A particle in a convex heptagon

The vertices are A(0, 0), B(2, 0), C(5, 1), D(7, 3), E(5, 6), F(2, 6) and G(1, 5). Bound the lowest eigenvalue λ of the continuum −∇² with hard walls.

Bounds are rounded outwards (lower ones down, upper ones up), and mean energies are rounded up. Gaps and errors come from the printed bounds.

Each side has a linear function d that vanishes on it, and a point's distance from it is d/|∇d|.

side | function | length | value at (3, 3) | length/distance
AB | d₁ = y | 2 | 3 | 2/3
BC | d₂ = 3y + 2 − x | √10 | 8 | 5/4
CD | d₃ = y + 4 − x | 2√2 | 4 | 1
DE | d₄ = 27 − 3x − 2y | √13 | 12 | 13/12
EF | d₅ = 6 − y | 3 | 3 | 1
FG | d₆ = x + 4 − y | √2 | 4 | 1/2
GA | d₇ = 5x − y | √26 | 12 | 13/6

The area is S = 29.5, the perimeter P = 21.109, and the last column adds up to Q = 7.6667. As 5d₂ + 14d₅ + d₇ = 94, the inradius is R ≤ 94/(5√10 + 14 + √26) ≤ 2.693. With j = 2.4048255… the first zero of J₀, the classical inequalities for convex regions give:

name | inequality | bound
Hersch | λ ≥ (π/2R)² | 0.3402
Makai | λ ≥ (πP/4S)² | 0.3158
Faber–Krahn | λ ≥ πj²/S | 0.6158
Pólya–Szegő | λ ≤ j²Q/2S | 0.7515
Pólya | λ ≤ (πP/2S)² | 1.264

Next, |∇ψ|² = (1/18)(∂xψ − 3∂yψ)² + (8/9)(∂xψ)² + (1/18)(∂xψ + 3∂yψ)². The longest chords in these directions are (9/5)×(1, −3) (between F and (19/5, 3/5)), (32/5)×(1, 0) (between D and (3/5, 3)) and 2×(1, 3) (between F and A). On a chord t×v, the squared derivative along v costs at least π²/t², so λ ≥ π²(25/1458 + 25/1152 + 1/72) ≥ 0.5204.

Barta's bound is the infimum of −∇²φ/φ for a positive φ. With φ = d₁^0.7 d₂^0.3 d₃^0.6 d₄^0.5 d₅^0.7 d₆^0.3 d₇^0.7 that ratio is

0.21/d₁² + 2.1/d₂² + 0.48/d₃² + 3.25/d₄² + 0.21/d₅² + 0.42/d₆² + 5.46/d₇² − 1.26/(d₁d₂) − 0.84/(d₁d₃) + 1.4/(d₁d₄) + 0.98/(d₁d₅) + 0.42/(d₁d₆) + 0.98/(d₁d₇) − 1.44/(d₂d₃) + 0.9/(d₂d₄) + 1.26/(d₂d₅) + 0.72/(d₂d₆) + 3.36/(d₂d₇) − 0.6/(d₃d₄) + 0.84/(d₃d₅) + 0.72/(d₃d₆) + 5.04/(d₃d₇) − 1.4/(d₄d₅) + 0.3/(d₄d₆) + 9.1/(d₄d₇) − 0.42/(d₅d₆) − 0.98/(d₅d₇) − 2.52/(d₆d₇).

Exact Bernstein coefficients on 19 triangles show it to be at least 0.472. At (3.5, 2.9), where d = (2.9, 7.2, 3.4, 10.7, 3.1, 4.6, 14.6), it is 0.4732. This bound is below Faber–Krahn's.

Crouzeix–Raviart elements prove λ₂ ≥ 1.50, so Temple's bound is mean − variance/(1.50 − mean). The trial states are d₁d₂d₃d₄d₅d₆d₇ times a polynomial. The mean energy and variance below belong to the polynomial that is best for Temple, and Rayleigh's upper bound has its own.

degree | terms | mean | variance | Temple | Rayleigh | gap/Rayleigh | time
0 | 1 | 0.7397 | 0.3265 | 0.3102 | 0.7397 | 58% | 10 ms
1 | 3 | 0.7584 | 0.3103 | 0.3399 | 0.7366 | 54% | 10 ms
2 | 6 | 0.7297 | 0.26827 | 0.3814 | 0.6891 | 45% | 20 ms
4 | 15 | 0.7365 | 0.2151 | 0.4547 | 0.6753 | 33% | 20 ms
6 | 28 | 0.7377 | 0.1803 | 0.5011 | 0.6711 | 25% | 30 ms
8 | 45 | 0.72964 | 0.15002 | 0.5348 | 0.6697 | 20% | 50 ms

Lehmann–Goerisch with 1061 quintic finite-element functions gives 0.6684796 ≤ λ ≤ 0.6684802. Measured from the latter, Temple's error at degree 8 is about 110 times Rayleigh's. At B, with 161.6°, ψ grows as r^1.11, but these polynomials as r².